Tangent bounds for a 3D quantum dot with 16 electrons (10 up, 6 down) at coupling 4

In the 3D continuum and in oscillator units, 16 electrons (10 up, 6 down) have H = Σ (pᵢ² + rᵢ²)/2 + Σ 4/rᵢⱼ, with 120 pairs. Bound the lowest energy E.

Final and intermediate bounds are rounded outwards (lower ones down, upper ones up), with their coefficients rounded in the safe direction. Gaps come from the printed bounds.

1. No repulsion. The shells hold 1, 3, 6 up and 1, 3, 2 down, with 22 quanta in all, so E ≥ 22 + 24 = 46.

2. One tangent. 1/r is convex in r², so 1/r ≥ 3/(2d) − r²/(2d³) for any d > 0, which leaves a solvable oscillator. The sum of rᵢⱼ² is the particle number times the sum of squared distances from the centre of mass, so only the relative modes soften, to a frequency Ω. Here Ω² = 1 − 64/d³ and the constant is 720/d. Filling shells, the relative modes give at least (89/2)Ω. At and near the optimized d:
d = 4.2: Ω = √(1 − 64/4.2³) ≥ 0.3690 and E ≥ 3/2 + (89/2)·0.3690 + 720/4.2 ≥ 189.3
d = 5.2: Ω = √(1 − 64/5.2³) ≥ 0.7381 and E ≥ 3/2 + (89/2)·0.7381 + 720/5.2 ≥ 172.8

3. A tangent for each kind of pair. Take d = 4.1 for the 60 ↑↓ pairs, 4.2 for the 45 ↑↑ pairs and 4.2 for the 15 ↓↓ pairs.
The ↑ and ↓ clouds oscillate against each other at √(1 − 64/4.1³) ≥ 0.2672.
Within ↑ there are at least 57/2 quanta with zero-point motion, at √(1 − 40/4.2³ − 24/4.1³) ≥ 0.3344.
Within ↓ there are at least 29/2 quanta with zero-point motion, at √(1 − 24/4.2³ − 40/4.1³) ≥ 0.3093.
E ≥ 3/2 + (3/2)·0.2672 + (57/2)·0.3344 + (29/2)·0.3093 + 360/4.1 + 270/4.2 + 90/4.2 ≥ 189.4.

4. Onsager's smearing. Smear each electron over a ball of radius 0.4R, which can only lower the repulsion, and add an opposite ball of charge 16 and radius R at their centre of mass. The field's energy is positive, a ball's own is 0.6Q²/radius, and the big one's potential at a distance s is at least 16(3R² − s²)/(2R³). So Σ 1/rᵢⱼ ≥ C/R − Σ rᵢⱼ²/(2R³), with C = 1.5·16² − 0.3·16²·0.4² − 0.6·16² − 0.6·16/0.4 ≥ 194.1, where step 2 had 180.
R = 4.15: Ω = √(1 − 64/4.15³) ≥ 0.3233 and E ≥ 3/2 + (89/2)·0.3233 + 776.4/4.15 ≥ 202.9

5. A determinant. Fill the unit oscillator's orbitals, labelled by Cartesian quanta: (0,0,0) (1,0,0) (0,1,0) (0,0,1) (2,0,0) (1,1,0) (1,0,1) (0,2,0) (0,1,1) (0,0,2) for spin up; (0,0,0) (1,0,0) (0,1,0) (0,0,1) (1,1,0) (1,0,1) for spin down. The pair distribution follows from the form factors ⟨a|e^(ik·r)|b⟩, quoted without e^(−x/2), where x = k²/2. Each mode contributes the Laguerre polynomial Lₙ(y) on the diagonal, and the squared modulus (m!/n!)y^(n−m)[Lₘ^(n−m)(y)]² between m < n quanta, with y half the square of that component of k.
Averaged over directions, the square of the diagonal form factors' sum is 256 − 704x/3 + 1112x²/15 − 326x³/35 + 103x⁴/252.
Exchange removes the sum of all squared moduli, 10 + 5x² − x³ + x⁴/4 (spin up) and 6 + 5x²/3 + 8x⁴/315 (spin down).
Halving the rest, Σ⟨e^(ik·rᵢⱼ)⟩ = (120 − 352x/3 + 506x²/15 − 291x³/70 + x⁴/15)e^(−x). By Fourier transformation, xʲe^(−x) adds to ⟨rˢ⟩ the Gaussian's value times (−s/2)(1 − s/2)…(j − 1 − s/2).
In Σ⟨1/rᵢⱼ⟩ the powers of x count as 1, 1/2, 3/4, 15/8, … times √(2/π), which gives (120 − 176/3 + 25.3 − 873/112 + 7/16)·√(2/π) ≤ 63.254.
No particle can lose a quantum, so the centre of mass is in its ground state, and the relative motion has the oscillator energy 22 + 45/2 = 89/2, half of it kinetic.

6. The upper bound. Stretching only the relative coordinates by t gives ⟨H⟩ ≤ 3/2 + 89/(4t²) + 89t²/4 + 253.02/t. At t = 1.84, E ≤ 221.0.

Result: 202.9 ≤ E ≤ 221.0. Relative to the trial energy's rise above step 1, 175, the gaps are 18.1% (one tangent), 18.1% (tangents by spin) and 10.3% (Onsager). The trial state's pairs have an rms distance of 1.84·√(16·(89/2)/120) ≈ 4.48 and a mean 1/r of 0.286, where step 2's tangent at d = 4.2 credits them with 0.222.

The smearing and the same determinant at other couplings, with gaps relative to the upper bound's rise above 46:
Coupling 0.8: 85.73 ≤ 3/2 + (89/2)·√(1 − 12.8/2.86³) + 155.28/2.86 ≤ E ≤ 3/2 + (89/4)(1.25² + 1/1.25²) + 50.6032/1.25 ≤ 90.99, a gap of 11.7%
Coupling 2.4: 149.61 ≤ 3/2 + (89/2)·√(1 − 38.4/3.6³) + 465.84/3.6 ≤ E ≤ 3/2 + (89/4)(1.6² + 1/1.6²) + 151.8096/1.6 ≤ 162.04, a gap of 10.7%
Coupling 6: 261.50 ≤ 3/2 + (89/2)·√(1 − 96/4.7³) + 1164.6/4.7 ≤ E ≤ 3/2 + (89/4)(2.1² + 1/2.1²) + 379.524/2.1 ≤ 285.40, a gap of 10.0%
Coupling 10: 363.1 ≤ 3/2 + (89/2)·√(1 − 160/5.5³) + 1941/5.5 ≤ E ≤ 3/2 + (89/4)(2.45² + 1/2.45²) + 632.54/2.45 ≤ 397.0, a gap of 9.7%
Coupling 20: 571.6 ≤ 3/2 + (89/2)·√(1 − 320/6.87³) + 3882/6.87 ≤ E ≤ 3/2 + (89/4)(3.1² + 1/3.1²) + 1265.08/3.1 ≤ 625.8, a gap of 9.3%